A quantum dot of 17 unit cubes in three layers

Layer 1:
· · · · ·
A · · · ·
· · · · ·
· · · · ·

Layer 2:
· · B · ·
C D E F G
H I J · K
L · · · ·

Layer 3:
· · M N ·
· · · O ·
· P · · Q
· · · · ·

Layers are stacked along z, with x to the right and y up the page. Bound the lowest eigenvalue λ of the continuum −∇² in the union of A to Q, with ψ = 0 on its surface. Which shared faces matter most to the lower bound?

Bounds are rounded outwards (lower ones down, upper ones up). Gaps and losses come from the printed bounds.

Enlarging the dot lowers λ, so the enclosing 5×4×3 box gives λ ≥ π²(1/25 + 1/16 + 1/9) ≥ 2.108. The ball of the same volume 17, with a radius just under 1.5951, lies lower too (Faber–Krahn), so λ ≥ π²/1.5951² ≥ 3.879. Along a wall-to-wall chord of length ℓ, the kinetic energy is at least π²/ℓ² per unit probability. Summed over the axis-parallel chords through a point, 1/ℓ² is 1/25 + 1/9 + 1/4 = 361/900 in C; 1/9 + 1/4 + 1/4 = 11/18 in I; 1/25 + 1/9 + 1 = 259/225 in E; 1/9 + 1/9 + 1 = 11/9 in H and J; 1/25 + 1/4 + 1 = 129/100 in D, F and G; 1/9 + 1/4 + 1 = 49/36 in B; and no less in A, K, L, M, N, O, P and Q. So λ ≥ 361π²/900 ≥ 3.958.

A plane section, which costs at least its own lowest level (certified separately), can replace two of the chords. Each cube then pays for its section and for the chord normal to it.

normal | sections and their lower bounds | a cheapest cube | λ ≥
x | ACHL, BEJM 9.35; DIP, FNO, GKQ 9.58 | C: 9.35 + π²/25 | 9.74
y | ACDEFGO 8.03; HIJP 8.10; BMN 9.58; KQ 12.33; L 19.73 | C: 8.03 + π²/9 | 9.12
z | BCDEFGHIJKL 3.29; MNO 9.58; A, P, Q 19.73 | B: 3.29 + π²/4 | 5.75

The inscribed 3×2×1 box CDEHIJ gives λ ≤ 49π²/36 ≤ 13.44. A better trial state mixes the normalized ground states of three boxes, each extended by zero: u₁ on CDEHIJ (3×2×1, level 13.44), u₂ on AC (1×1×2, level 22.21) and u₃ on IP (1×1×2, level 22.21). Where they overlap, (∫uᵢuⱼ, ∫∇uᵢ·∇uⱼ) is (0.129, 0.779) for u₁u₂; (0.258, 1.56) for u₁u₃. These are rounded to the safe side, and ψ = 10u₁ + u₂ + 2u₃ has ∫ψ² ≥ 117.9 and ∫|∇ψ|² ≤ 1533.03, so λ ≤ 13.01.

Hersch's method gives each shared face its own number p, and adds p∫ψ² over that face to the energy on one side and −p∫ψ² on the other, which changes nothing in total. Each cube then separates into intervals with these Robin coefficients at their ends (∞ at walls), and λ is at least the lowest cube's level. The table gives each interval's two coefficients and its ground state, with rounded constants and coordinates measured within the cube, and adds up the exact levels, each rounded down.

cube | x ends: ground state | y | z | level ≥
A | (∞, ∞): sin(πx) | (∞, ∞): sin(πy) | (∞, −2.9): sinh(2.88z) | 9.86 + 9.86 − 8.31 = 11.41
B | (∞, ∞): sin(πx) | (−1.9, ∞): sinh(1.80(1−y)) | (∞, 1.7): sin(2.22z) | 9.86 − 3.24 + 4.94 = 11.56
C | (∞, −0.1): sin(1.50x) | (0.3, ∞): sin(1.74(1−y)) | (2.9, ∞): sin(2.44(1−z)) | 2.26 + 3.03 + 5.96 = 11.25
D | (0.1, 0.5): cos(0.734x − 0.14) | (−0.7, ∞): sin(0.921(1−y)) | (∞, ∞): sin(πz) | 0.53 + 0.84 + 9.86 = 11.23
E | (−0.5, 1.8): sin(0.527(1−x) + 0.28) | (0, 1.9): cos(1.06y) | (∞, ∞): sin(πz) | 0.27 + 1.12 + 9.86 = 11.25
F | (−1.8, 2): sinh(1.79(1−x) + 1.5) | (∞, ∞): sin(πy) | (∞, 1.6): sin(2.20z) | −3.23 + 9.86 + 4.83 = 11.46
G | (−2, ∞): sinh(1.92(1−x)) | (2.1, ∞): sin(2.31(1−y)) | (∞, ∞): sin(πz) | −3.67 + 5.33 + 9.86 = 11.52
H | (∞, −0.8): sin(0.759x) | (2.9, −0.3): sin(0.948y + 0.32) | (∞, ∞): sin(πz) | 0.57 + 0.89 + 9.86 = 11.32
I | (0.8, 1.3): cos(1.32x − 0.54) | (∞, 0.7): sin(1.92y) | (∞, 2.9): sin(2.44z) | 1.74 + 3.68 + 5.96 = 11.38
J | (−1.3, ∞): sinh(0.978(1−x)) | (∞, 0): sin(πy/2) | (∞, ∞): sin(πz) | −0.96 + 2.46 + 9.86 = 11.36
K | (∞, ∞): sin(πx) | (∞, −2.1): sinh(2.03y) | (∞, 2.9): sin(2.44z) | 9.86 − 4.12 + 5.96 = 11.70
L | (∞, ∞): sin(πx) | (∞, −2.9): sinh(2.88y) | (∞, ∞): sin(πz) | 9.86 − 8.31 + 9.86 = 11.41
M | (∞, 0.8): sin(1.96x) | (∞, ∞): sin(πy) | (−1.7, ∞): sinh(1.55(1−z)) | 3.83 + 9.86 − 2.42 = 11.27
N | (−0.8, ∞): sin(0.759(1−x)) | (−0.7, ∞): sin(0.921(1−y)) | (∞, ∞): sin(πz) | 0.57 + 0.84 + 9.86 = 11.27
O | (∞, ∞): sin(πx) | (∞, 0.7): sin(1.92y) | (−1.6, ∞): sinh(1.43(1−z)) | 9.86 + 3.68 − 2.04 = 11.50
P | (∞, ∞): sin(πx) | (∞, ∞): sin(πy) | (−2.9, ∞): sinh(2.88(1−z)) | 9.86 + 9.86 − 8.31 = 11.41
Q | (∞, ∞): sin(πx) | (∞, ∞): sin(πy) | (−2.9, ∞): sinh(2.88(1−z)) | 9.86 + 9.86 − 8.31 = 11.41

Hence λ ≥ 11.23, set by D, which beats the planes' 9.74. Subdividing tightens this. Each row below uses the optimal p on its grid for the lower bound, and Rayleigh–Ritz with piecewise triquadratic functions for the upper one. Graded parts grow as 1:3:5 from both ends.

parts per side | numbers p | functions | lower | upper | gap/upper | time
1 | 19 | 38 | 11.33 | 12.55 | 9.7% | 10 ms
2 equal | 280 | 636 | 11.58 | 12.35 | 6.2% | 40 ms
4 equal | 2752 | 6776 | 11.89 | 12.24 | 2.9% | 0.5 s
4 graded | 2752 | 6776 | 11.99 | 12.23 | 2.0% | 0.5 s
6 graded | 9864 | 24948 | 12.08 | 12.21 | 1.1% | 3.0 s

The undivided cubes give 11.33 with optimal p. Here one face at a time is held at p = 0, a plain Neumann cut, and the others are re-optimized.

face | size of its best p | λ ≥ | loss
I–P | 2.92 | 9.75 | 1.58
A–C | 2.92 | 10.67 | 0.66
I–J | 1.31 | 10.92 | 0.41
D–I | 0.65 | 10.95 | 0.38
H–I | 0.80 | 11.07 | 0.26
H–L | 2.92 | 11.17 | 0.16
B–E | 1.95 | 11.20 | 0.13
E–F | 1.86 | 11.23 | 0.10
D–E | 0.48 | 11.29 | 0.04
C–H | 0.30 | 11.31 | 0.02
F–O | 1.65 | 11.31 | 0.02
B–M | 1.68 | 11.31 | 0.02
F–G | 2.06 | 11.33 | <0.01
C–D | 0.07 | 11.33 | <0.01

No other face costs more than the last row.